Bounds from the relative motion of a pair: 5 spin-polarized electrons in a 3D trap at coupling 1.2

In the 3D continuum and in oscillator units, 5 spin-polarized electrons have H = Σ (pᵢ² + rᵢ²)/2 + Σ 1.2/rᵢⱼ, with ten pairs. Bound the lowest energy E.

Final and intermediate bounds are rounded outwards (lower ones down, upper ones up), with their coefficients rounded in the safe direction. Gaps come from the printed bounds.

1. Hall and Post's identity. Σ pᵢ² = ((Σ pᵢ)² + Σ (pᵢ − pⱼ)²)/5, and the same holds for positions. So H is the centre of mass, at 3/2, plus 2/5 of a sum over pairs of h = −∇² + r²/4 + 3/r. All 10 pairs are odd in r.

2. The pair. If φu > 0 and Q = r(h − ε)(φu)/φ ≥ 0, then h ≥ ε at that angular momentum, by Barta's inequality. The polynomial u is the series solution of Q = 0, cut off and rounded down.
Odd pairs are lowest at ℓ = 1.
ε = 3.92, φ = r·exp(−0.235r²): Q = −ru″ − (4 − 0.94r²)u′ + (3 − 1.57r + 0.0291r³)u.
Then u = 1 + 0.75r gives Q ≥ 0.68r − 0.473r² + 0.0291r³ + 0.0218r⁴ ≥ r(r − 2.29)²(0.1289 + 0.0218r), term by term.
Hence E ≥ 3/2 + 4·3.92 = 17.18.

3. A tangent instead. 1/r is convex in r², so 1/r ≥ 3/(2d) − r²/(2d³) for any d > 0, which leaves a solvable oscillator. The sum of rᵢⱼ² is the particle number times the sum of squared distances from the centre of mass, so only the relative modes soften, to a frequency Ω. Here Ω² = 1 − 6/d³ and the constant is 18/d. Filling shells, the relative modes give at least 11Ω. At and near the optimized d:
d = 2.3: Ω = √(1 − 6/2.3³) ≥ 0.7119 and E ≥ 3/2 + 11·0.7119 + 18/2.3 ≥ 17.156
d = 2.6: Ω = √(1 − 6/2.6³) ≥ 0.8115 and E ≥ 3/2 + 11·0.8115 + 18/2.6 ≥ 17.349
d = 3.3: Ω = √(1 − 6/3.3³) ≥ 0.9127 and E ≥ 3/2 + 11·0.9127 + 18/3.3 ≥ 16.994

4. A trial state. Fill the unit oscillator's orbitals, labelled by Cartesian quanta: (0,0,0) (1,0,0) (0,1,0) (0,0,1) (1,1,0) for all spins parallel. The pair distribution follows from the form factors ⟨a|e^(ik·r)|b⟩, quoted without e^(−x/2), where x = k²/2. Each mode contributes the Laguerre polynomial Lₙ(y) on the diagonal, and the squared modulus (m!/n!)y^(n−m)[Lₘ^(n−m)(y)]² between m < n quanta, with y half the square of that component of k. The squared form factors between different orbitals average to x/3 for (0,0,0)(1,0,0), (0,0,0)(0,1,0), (0,0,0)(0,0,1); x²/15 for (0,0,0)(1,1,0), (1,0,0)(0,1,0), (1,0,0)(0,0,1), (0,1,0)(0,0,1); x/3 − 2x²/15 + x³/35 for (1,0,0)(1,1,0), (0,1,0)(1,1,0); x³/105 for (0,0,1)(1,1,0).
Averaged over directions, the square of the diagonal form factors' sum is 25 − 50x/3 + 53x²/15 − 26x³/105 + x⁴/105.
Exchange removes the sum of all squared moduli, 5 + 19x²/15 + 2x³/105 + x⁴/105.
Halving the rest, Σ⟨e^(ik·rᵢⱼ)⟩ = (10 − 25x/3 + 17x²/15 − 2x³/15)e^(−x). By Fourier transformation, xʲe^(−x) adds to ⟨rˢ⟩ the Gaussian's value times (−s/2)(1 − s/2)…(j − 1 − s/2).
In Σ⟨1/rᵢⱼ⟩ the powers of x count as 1, 1/2, 3/4, 15/8 times √(2/π), which gives (10 − 25/6 + 0.85 − 1/4)·√(2/π) ≤ 5.1331.
No particle can lose a quantum, so the centre of mass is in its ground state, and the relative motion has the oscillator energy 5 + 6 = 11, half of it kinetic.

5. The upper bound. Stretching only the relative coordinates by t gives ⟨H⟩ ≤ 3/2 + 11/(2t²) + 11t²/2 + 6.1598/t. At t = 1.13, E ≤ 18.282.

Result: 17.349 ≤ E ≤ 18.282. Relative to the trial energy's rise above the free level, 18.282 − 25/2 = 5.782, the gaps are 19.1% (last polynomial) and 16.1% (tangent). The pair's numerical solution, which guided each ε, would raise 17.18 to 17.337 (uncertified).

Second case. 5 spin-polarized electrons have H = Σ (pᵢ² + rᵢ²)/2 + Σ 2/rᵢⱼ, with ten pairs.

1. Hall and Post's identity. Σ pᵢ² = ((Σ pᵢ)² + Σ (pᵢ − pⱼ)²)/5, and the same holds for positions. So H is the centre of mass, at 3/2, plus 2/5 of a sum over pairs of h = −∇² + r²/4 + 5/r. All 10 pairs are odd in r.

2. The pair.
Odd pairs are lowest at ℓ = 1.
ε = 4.70, φ = r·exp(−0.21r²): Q = −ru″ − (4 − 0.84r²)u′ + (5 − 2.6r + 0.0736r³)u.
Then u = 1 + 1.25r gives Q ≥ 3.65r − 2.2r² + 0.0736r³ + 0.092r⁴ ≥ r(r − 2.57)²(0.5464 + 0.092r), term by term.
ε = 4.807, φ = r·exp(−0.245r²): Q = −ru″ − (4 − 0.98r²)u′ + (5 − 2.357r + 0.0099r³)u.
Then u = 1 + 1.25r + 0.3893r² gives Q ≥ 0.22525r² − 0.14466r³ + 0.012375r⁴ + 0.0038540r⁵ ≥ r²(r − 2.626)²(0.032616 + 0.0038540r), term by term.
The first polynomial gives E ≥ 3/2 + 4·4.70 = 20.3, and the last E ≥ 3/2 + 4·4.807 = 20.728.

3. A tangent instead. Here Ω² = 1 − 10/d³ and the constant is 30/d. Filling shells, the relative modes give at least 11Ω. At and near the optimized d:
d = 2.5: Ω = √(1 − 10/2.5³) = 0.6 and E ≥ 3/2 + 11·0.6 + 30/2.5 = 20.1
d = 2.76: Ω = √(1 − 10/2.76³) ≥ 0.7241 and E ≥ 3/2 + 11·0.7241 + 30/2.76 ≥ 20.334
d = 3.4: Ω = √(1 − 10/3.4³) ≥ 0.8634 and E ≥ 3/2 + 11·0.8634 + 30/3.4 ≥ 19.820

4. A trial state. As in the last case.

5. The upper bound. Stretching only the relative coordinates by t gives ⟨H⟩ ≤ 3/2 + 11/(2t²) + 11t²/2 + 10.267/t. At t = 1.21, E ≤ 21.795.

Result: 20.728 ≤ E ≤ 21.795. Relative to the trial energy's rise above the free level, 21.795 − 25/2 = 9.295, the gaps are 16.1% (first polynomial), 11.5% (last polynomial) and 15.7% (tangent). The pair's numerical solution would raise 20.728 to 20.762 (uncertified).